Choosing moments to bound the energy of an 11-site piece of the triangular lattice in the attractive Hubbard model

The sites, with one orbital each, lie on a triangular grid:

   1           2
 3   4   5   6   7
       8   9
        10
      11

The 16 nearest-neighbour bonds are 3–4–5–6–7, 8–9–10–11, 1–3, 1–4, 2–6, 2–7, 4–8, 5–8, 5–9, 6–9 and 8–10. The Hamiltonian is H = −t Σ hᵢⱼ + U Σ nᵢ↑nᵢ↓, where hᵢⱼ = Σσ (c†ᵢσ cⱼσ + h.c.) hops along a bond. Here t = 1 and U = −2, so energies are in units of t.

E₀ is the lowest energy of this finite lattice model with 10 electrons. Which of 11 families of constraints raise a lower bound on it most cheaply?

Bounds are rounded outwards (lower ones down, upper ones up), and in the table of candidates, shares between 1.5% and 2% are rounded down. Unless stated otherwise, gaps and percentages come from the printed numbers.

The one-electron levels are −3.4412, −2.1149, −1.7321, −0.7935, 0.2541, 0.3990, 1 (twice), 1.7321, 1.8356 and 1.8608, so 10 free electrons close a shell below a gap of 0.1449, at a total of −15.66. With the interaction, the best determinant found gives E₀ ≤ −20.567, and a Lanczos vector of spin 0 over 213,444 determinants gives E₀ ≤ −21.145. Their difference, 0.578, serves as the correlation energy.

A ground state makes the matrix ⟨A†B⟩ positive semidefinite for A, B in any list of operators, and has ⟨A†(Σnᵢ − 10)⟩ = 0, so the least ⟨H⟩ under these conditions is a lower bound. The first list has 1, cᵢσ, nᵢ, nᵢ↑nᵢ↓, cᵢ↑cᵢ↓, the spins Sᵢ and their adjoints. Averaging over spin rotations and the eight permutations of the sites that preserve H leaves 162 unknown moments, and the bound is −25.656, which up to rounding is the free value plus U for five pairs. No state has the optimal moments found. They make site 10 empty, single and double with probabilities p₀ = 0.502, p₁ = 0.000 and p₂ = 0.498, for which Cauchy–Schwarz limits √(⟨h₈,₁₀⟩² + ⟨h₉,₁₀⟩² + ⟨h₁₀,₁₁⟩²) to √(8p₁)(√p₀ + √p₂) = 0.00, yet they have √(0.735² + 0.735² + 1.675²) = 1.97.

At site 10 the equations of motion are
  [c₁₀↑, H] = −c₈↑ − c₉↑ − c₁₁↑ − 2n₁₀↓c₁₀↑,
  [n₁₀↓c₁₀↑, H] = −2n₁₀↓c₁₀↑ − (n₁₀↓c₈↑ − S⁻₁₀c₈↓ + c†₈↓c₁₀↑c₁₀↓) − (n₁₀↓c₉↑ − S⁻₁₀c₉↓ + c†₉↓c₁₀↑c₁₀↓) − (n₁₀↓c₁₁↑ − S⁻₁₀c₁₁↓ + c†₁₁↓c₁₀↑c₁₀↓).
They suggest some of these 11 candidates, each taken together with adjoints, spin-rotated images and i ↔ j:
- Hubbard operators: nᵢ↓cᵢ↑ on the 11 sites
- bond hops: c†ᵢσ cⱼσ′ on the 16 bonds
- bond pairs: cᵢσ cⱼσ′ on the 16 bonds
- spin-dressed electrons: Sᶻᵢcⱼ↑ + S⁻ᵢcⱼ↓ on the 16 bonds
- charge-dressed electrons: nᵢcⱼ↑ on the 16 bonds
- pair-dressed holes: c†ⱼ↓cᵢ↑cᵢ↓ on the 16 bonds
- exchange operators: Sᵢ·Sⱼ on the 16 bonds
- spin twists: Sᵢ×Sⱼ on the 16 bonds
- distant spin dressings: Sᶻᵢcₖ↑ + S⁻ᵢcₖ↓ on the 16 pairs i, k two bonds apart
- distant charge dressings: nᵢcₖ↑ on the 16 pairs i, k two bonds apart
- two-site density matrices: ρ ⪰ 0 on the 16 bonds

Each round tries every candidate left. The table gives the share of the remaining gap that it closes, and in brackets the moments that it adds. Of those that close at least 2% and a third of the round's largest share, the best per added moment is kept. A row ends when its family is kept. We stop after six rounds. Figures for sets whose bounds aren't printed use unrounded values.

candidate | round 1 | round 2 | round 3 | round 4 | round 5 | round 6
Hubbard operators | 85% (62) | 73% (40)
bond hops | 78% (309) | 62% (295) | 20% (295) | 10% (254) | 1.6% (237) | 3% (205)
bond pairs | 0% (154) | 10% (140) | 4% (140) | 0% (123) | 1% (99) | 1% (82)
spin-dressed electrons | 58% (271) | 24% (249) | 37% (329) | 34% (523) | 26% (717)
charge-dressed electrons | 0% (264) | 13% (242) | 38% (322)
pair-dressed holes | 0% (250) | 21% (236) | 19% (331) | 49% (523)
exchange operators | 0% (147) | 1% (147) | 0.1% (147) | 0% (147) | 0% (147) | 0% (123)
spin twists | 0% (37) | 7% (37) | 0% (37) | 0% (37) | 0% (37) | 0% (37)
distant spin dressings | 7% (247) | 7% (247) | 11% (313) | 20% (563) | 10% (752) | 29% (841)
distant charge dressings | 0% (246) | 2% (246) | 9% (312) | 25% (415) | 20% (596) | 23% (777)
two-site density matrices | 45% (22)

round | added | moments | largest block | seconds for the kept set | E₀ ≥ | gap/correlation energy
1 | two-site density matrices | 184 | 12 | 0.08 | −23.634 | 431%
2 | Hubbard operators | 224 | 12 | 0.09 | −21.827 | 118%
3 | charge-dressed electrons | 546 | 26 | 0.3 | −21.568 | 73%
4 | pair-dressed holes | 1069 | 40 | 1.0 | −21.360 | 37%
5 | spin-dressed electrons | 1786 | 54 | 2.6 | −21.304 | 28%
6 | distant spin dressings | 2627 | 67 | 10 | −21.258 | 20%

The pair-dressed holes work together with the two-site density matrices: they raise the bound by under 0.001 in round 1, but by 0.519 in round 2. Once the Hubbard operators are in, the gain from bond hops falls from 1.553 to 0.139. Leaving one family out of the final set multiplies its gap by 1.00 (two-site density matrices), 6.4 (Hubbard operators), 2.3 (charge-dressed electrons), 1.95 (pair-dressed holes), 1.71 (spin-dressed electrons) and 1.41 (distant spin dressings).

Here are some uncertified moments of the optima found, beside the symmetry-averaged trial state's. Some spin correlations are left out.

moment | round 1 | round 2 | round 6 | trial state
⟨n₁⟩ | 0.868 | 0.820 | 0.792 | 0.784
⟨n₄⟩ | 0.957 | 0.906 | 0.887 | 0.864
⟨n₅⟩ | 0.875 | 0.906 | 0.934 | 0.960
⟨n₈⟩ | 0.869 | 0.855 | 0.868 | 0.849
⟨n₁₀⟩ | 1.024 | 1.034 | 1.058 | 1.071
⟨n₁₁⟩ | 0.977 | 1.256 | 1.329 | 1.406
⟨n₁↑n₁↓⟩ | 0.336 | 0.272 | 0.238 | 0.229
⟨n₄↑n₄↓⟩ | 0.403 | 0.295 | 0.257 | 0.242
⟨n₅↑n₅↓⟩ | 0.386 | 0.311 | 0.298 | 0.302
⟨n₈↑n₈↓⟩ | 0.388 | 0.294 | 0.272 | 0.255
⟨n₁₀↑n₁₀↓⟩ | 0.449 | 0.353 | 0.353 | 0.358
⟨n₁₁↑n₁₁↓⟩ | 0.425 | 0.542 | 0.563 | 0.603
⟨h₁₃⟩ | 1.378 | 1.400 | 1.424 | 1.435
⟨h₁₄⟩ | 0.888 | 0.913 | 0.907 | 0.925
⟨h₄₅⟩ | 0.833 | 0.808 | 0.819 | 0.819
⟨h₄₈⟩ | 0.942 | 0.813 | 0.824 | 0.787
⟨h₅₈⟩ | 0.809 | 0.764 | 0.740 | 0.733
⟨h₈₉⟩ | 0.620 | 0.704 | 0.660 | 0.685
⟨h₈,₁₀⟩ | 0.921 | 0.838 | 0.856 | 0.861
⟨S₁·S₃⟩ | – | – | −0.143 | −0.145
⟨S₁·S₄⟩ | – | – | −0.072 | −0.074
⟨S₄·S₅⟩ | – | – | −0.053 | −0.055
⟨S₄·S₈⟩ | – | – | −0.056 | −0.053
⟨S₅·S₈⟩ | – | – | −0.046 | −0.048
⟨S₈·S₉⟩ | – | – | −0.040 | −0.045

With the multipliers checked in interval arithmetic, the families kept give −21.258 ≤ E₀ ≤ −21.145. For other values of U, here is the bracket with the first list and Hubbard operators, and the share of it that one more family closes.

U | −8 | 1 | 2 | 4 | 8 | 16
E₀ ≤ | −44.818 | −13.559 | −11.842 | −9.373 | −6.858 | −5.095
E₀ ≥ | −46.233 | −13.902 | −12.587 | −10.712 | −8.523 | −6.572
bond hops | 6% | 18% | 19% | 23% | 21% | 16%
bond pairs | 0% | 0% | <0.1% | 5% | 9% | 6%
spin-dressed electrons | 16% | 66% | 64% | 63% | 59% | 54%
charge-dressed electrons | 47% | 28% | 24% | 18% | 12% | 10%
pair-dressed holes | 18% | 13% | 8% | 5% | 4% | 2%
exchange operators | 0% | 0% | 0% | 0% | 0% | 0%
spin twists | 0% | 0% | 0% | 0% | 0% | 0%
distant spin dressings | 2% | 27% | 19% | 17% | 19% | 19%
distant charge dressings | 3% | 9% | 5% | 4% | 4% | 4%
two-site density matrices | 4% | 1% | 3% | 10% | 14% | 18%